Young-diagram inequalities for the SU(4) period-three chain

For each n ∈ ℤ, the sites aₙ, bₙ and cₙ have four states (colours), P swaps two sites, and

H = Σₙ [2 P(aₙ, bₙ) + 4 P(bₙ, cₙ) + P(cₙ, aₙ₊₁)].

Bound the ground-state energy per cell, e, in exact rationals.

Bounds and percentage ranges are rounded outwards (lower ends down, upper ends up), but values after ≈ are rounded to the nearest. The gap and percentages come from the printed bounds.

Averaged over n, let x = ⟨P(aₙ, bₙ)⟩, y = ⟨P(bₙ, cₙ)⟩ and z = ⟨P(cₙ, aₙ₊₁)⟩, so that e = 2x + 4y + z. A block here is two groups of sites, with one coupling inside each and one between them. The sum P(A) of all swaps in a group equals Σ(column − row) over the boxes of its Young diagram, which has at most four rows and is written by row lengths. The swaps across are P(A; B) = P(A ∪ B) − P(A) − P(B), and α⊗β → γ gives the diagrams of A, B and A ∪ B. A block's lowest level is a linear inequality on the means, and a linear program combines these.

Single bonds give x ≥ −1, y ≥ −1 and z ≥ −1, so e ≥ −2 − 4 − 1 = −7. Such blocks of three, four, five or six gain nothing in x, y and z alone.

Bring in the uncoupled p = ⟨P(aₙ, cₙ)⟩ and q = ⟨P(cₙ, cₙ₊₁)⟩, which must cancel in the end:
- 2P(a₁, c₁; b₁) − P(a₁, c₁) is least for [11]⊗[1] → [111], at 2(−3 + 1) − (−1) = −3, tied with [2]⊗[1] → [21], so 2x + 2y − p ≥ −3.
- P(c₁, a₂, b₂, a₃, c₃; c₂) is least for [221]⊗[1] → [2211], at −5 + 2 = −3, tied with [311]⊗[1] → [3111], so y + z + p + 2q ≥ −3.
- 2P(c₁, c₂; a₂) − P(c₁, c₂) is least for [11]⊗[1] → [111], at 2(−3 + 1) − (−1) = −3, tied with [2]⊗[1] → [21], so 2z + 2p − q ≥ −3.
Then e = (2x + 2y − p) + (9/5)y + (1/5)(y + z + p + 2q) + (2/5)(2z + 2p − q) ≥ −3 − 9/5 − 3/5 − 6/5 = −33/5 = −6.6. An optimal point is x = −1, y = −1, z = −3/5, p = −1, q = −1/5.

Bring in the uncoupled r = ⟨P(bₙ, aₙ₊₁)⟩ and t = ⟨P(aₙ, aₙ₊₁)⟩, which must cancel in the end:
- 3P(a₁, b₁, a₂; c₁) − P(a₁, b₁, a₂) is least for [111]⊗[1] → [1111], at 3(−6 + 3) − (−3) = −6, tied with [21]⊗[1] → [211] and [3]⊗[1] → [31], so −x + 3y + 3z + 3p − r − t ≥ −6.
- P(a₁, b₁, c₁, b₂, c₂; a₂) is least for [221]⊗[1] → [2211], at −5 + 2 = −3, tied with [311]⊗[1] → [3111], so x + z + p + r + t ≥ −3.
Then e = (1/4)(−x + 3y + 3z + 3p − r − t) + (2x + 2y − p) + (1/4)(x + z + p + r + t) + (5/4)y ≥ −3/2 − 3 − 3/4 − 5/4 = −13/2 = −6.5. An optimal point is x = −1, y = −1, z = −1/2, p = −1, q = −1/4, r = −1/4, t = −1/4.

All two-group blocks of up to six among seven consecutive sites (ordered a₁, b₁, c₁, a₂, …), with 18 unknowns, give e ≥ −123/19 ≈ −6.4737 from 11 inequalities, a separate certificate that is not printed. The uncoupled p, q, r and t were picked with hindsight, by trying subsets of the means in this program's certificate.

From above, take products of antisymmetrized blocks. A swap is −1 inside one, and between blocks its mean is the chance of equal colours. Periods of 1, 2, 3 and 4 cells were searched.
- Single sites, repeated every cell: give colour 1 to a₁, colour 2 to b₁ and colour 3 to c₁. Then x = 0, y = 0 and z = 0, so e ≤ 0.
- Pairs, repeated every cell: antisymmetrize b₁c₁ in colours {1, 2}; give colour 3 to a₁. Then x = 0, y = −1 and z = 0, so e ≤ −4.
- Up to four sites, repeated every two cells: antisymmetrize a₁b₁c₁ in colours {1, 2, 3} and a₂b₂c₂ in colours {1, 2, 4}. Then x = −1, y = −1 and z = 2/9, so e ≤ −52/9 ≈ −5.7778.

Numerically, weighted clusters of 8 sites certify e ≥ −6.287 (0.9 s for the best cluster tried), and a matrix-product state of bond dimension 32 certifies e ≤ −6.129 (5 s). The gap between the rational bounds −123/19 (from all two-group blocks) and −52/9 is 0.696, about 8.8% of the best upper bound's depth below the infinite-temperature energy of 1.75. By the numerical bounds, the rational lower bound's own error is 26 to 50% of that gap.

The matrix-product state has x = −0.908, y = −0.977, z = −0.405, p = −0.809, q = 0.181, r = −0.184 and t = 0.136 (uncertified). Its excess over −13/2, which includes its own error, is the sum of each inequality's slack times its multiplier:

inequality | slack | multiplier | product
−x + 3y + 3z + 3p − r − t ≥ −6 | 0.383 | 1/4 | 0.096
2x + 2y − p ≥ −3 | 0.039 | 1 | 0.039
x + z + p + r + t ≥ −3 | 0.830 | 1/4 | 0.208
y ≥ −1 | 0.023 | 5/4 | 0.029

These products, from the rounded means, add up to 0.372.